Bottom of the lowest band, from local energies, in a body-centred cubic lattice with space group Ia3̄

A particle in the infinite continuum has H = −∇² + V, where

V = −30 C₁
C₁ = sin 3x sin 2y cos z + cyclic

Lengths are in units of a/2π and energies of (2πħ/a)²/2m, for a cube of side a. Reciprocal vectors G = (h, j, l) have integer entries with h + j + l even, and |G|² = h² + j² + l². Bound the least energy E₀, which is measured from V's mean. “+ cyclic” adds the two images, under x → y → z → x, of all the terms before it in its sum.

Bounds are rounded outwards (lower ones down, upper ones up). Percentages come from the printed numbers.

Term by term V ≥ −(30×3) = −90, and subdividing the cell proves V ≥ v = −68.3. To improve on E₀ ≥ −68.3, write H = (∇ + ∇S)†·(∇ + ∇S) + ε, with S real and periodic. Here ε = V + ∇²S − |∇S|² is the local energy of exp(−S). The first term is nonnegative and annihilates exp(−S), so min ε ≤ E₀ ≤ max ε (Barta).

Build S from C₁. Each symmetrized wave C below has −∇²C = tC, so its coefficient in ∇Cᵢ·∇Cⱼ is that in CᵢCⱼ times (tᵢ + tⱼ − t)/2.

wave | t | size at most
C₁ | 14 | 3
C₂ = cos 2x + cos 2y + cos 2z | 4 | 3
C₃ = sin 2x cos y sin z + cyclic | 6 | 3
C₄ = cos 4x + cos 4y + cos 4z | 16 | 3
C₅ = sin 4x cos y sin z + cyclic | 18 | 3
C₆ = cos(4x + 2y) + cos(4x − 2y) + cyclic | 20 | 6
C₇ = sin 4x cos y sin 3z + cyclic | 26 | 3
C₈ = cos 5x sin y sin 2z + cyclic | 30 | 3
C₉ = cos 6x + cos 6y + cos 6z | 36 | 3
C₁₀ = cos 5x sin 3y sin 2z + cyclic | 38 | 3
C₁₁ = cos(6x + 2z) + cos(6x − 2z) + cyclic | 40 | 6
C₁₂ = cos 5x sin y sin 4z + cyclic | 42 | 3
C₁₃ = cos 5x sin 3y sin 4z + cyclic | 50 | 3
C₁₄ = cos(6x + 4y) + cos(6x − 4y) + cyclic | 52 | 6
C₁₅ = cos 6x cos 4y cos 2z + cyclic | 56 | 3

C₁² = 3/8 + (1/8) C₂ + (1/4) C₃ + (1/4) C₁ − (1/8) C₄ + (1/4) C₅ − (1/16) C₆ + (1/4) C₇ − (1/4) C₈ − (1/8) C₉ − (1/4) C₁₀ − (1/16) C₁₁ − (1/4) C₁₂ − (1/4) C₁₃ + (1/16) C₁₄ + (1/8) C₁₅, so |∇C₁|² = 21/4 + (3/2) C₂ + (11/4) C₃ + (7/4) C₁ − (3/4) C₄ + (5/4) C₅ − (1/4) C₆ + (1/4) C₇ + (1/4) C₈ + (1/2) C₉ + (5/4) C₁₀ + (3/8) C₁₁ + (7/4) C₁₂ + (11/4) C₁₃ − (3/4) C₁₄ − (7/4) C₁₅

For S = s₁C₁, ε has mean −5.25 s₁², and its terms include C₁ times −30 − 14 s₁ − 1.75 s₁².

The coefficient −15/7 would make ∇²S cancel V. Tuned for a term-by-term estimate, S = −0.33 C₁ gives
ε = −0.571725 − 25.570575 C₁ − 0.16335 C₂ − 0.299475 C₃ + 0.081675 C₄ − 0.136125 C₅ + 0.027225 C₆ − 0.027225 C₇ − 0.027225 C₈ − 0.05445 C₉ − 0.136125 C₁₀ − 0.0408375 C₁₁ − 0.190575 C₁₂ − 0.299475 C₁₃ + 0.081675 C₁₄ + 0.190575 C₁₅.
The waves add up to at most 82.43 in size, so E₀ ≥ −83.1, which is no better than v.

Tuned for the true minimum, S = −C₁ gives
ε = −5.25 − 17.75 C₁ − 1.5 C₂ − 2.75 C₃ + 0.75 C₄ − 1.25 C₅ + 0.25 C₆ − 0.25 C₇ − 0.25 C₈ − 0.5 C₉ − 1.25 C₁₀ − 0.375 C₁₁ − 1.75 C₁₂ − 2.75 C₁₃ + 0.75 C₁₄ + 1.75 C₁₅.
Subdivision proves −38.2 ≤ ε ≤ 20 everywhere.

Since min ε is concave in S, it can be maximized numerically, and then proved by subdivision. The listed waves join S in order of their terms' sizes in the last ε above. The shortfall is measured from the upper end of −33.29 ≤ E₀ ≤ −33.28, which Ritz's method and a Schur complement give in 515 fully symmetric functions (the ground state is positive, so it has that symmetry).

waves in S | rounded coefficient of C₁ | E₀ ≥ | relative shortfall | time
C₁ | −1.0 | −38.17 | 15% | 2.2 s
+ C₃, C₁₃ | −1.2 | −37.67 | 13% | 0.7 s
+ C₂, C₁₂, C₁₅ | −1.0 | −36.00 | 8.2% | 1.2 s
+ C₄, C₅, C₁₀, C₁₁, C₁₄ | −1.2 | −34.78 | 4.5% | 1.2 s

Add one wave to C₁ and optimize again, for six of the 14 others, leaving out three that converge poorly. C₁₄ with a rounded coefficient of 0.013 gives E₀ ≥ −37.81 (removing 7.4% of the shortfall). C₂ and C₃ each remove little or nothing.

Second-order perturbation theory gives −30²×(3/8)/14 ≈ −24.11, which is provably too high, by about 28% of |E₀|.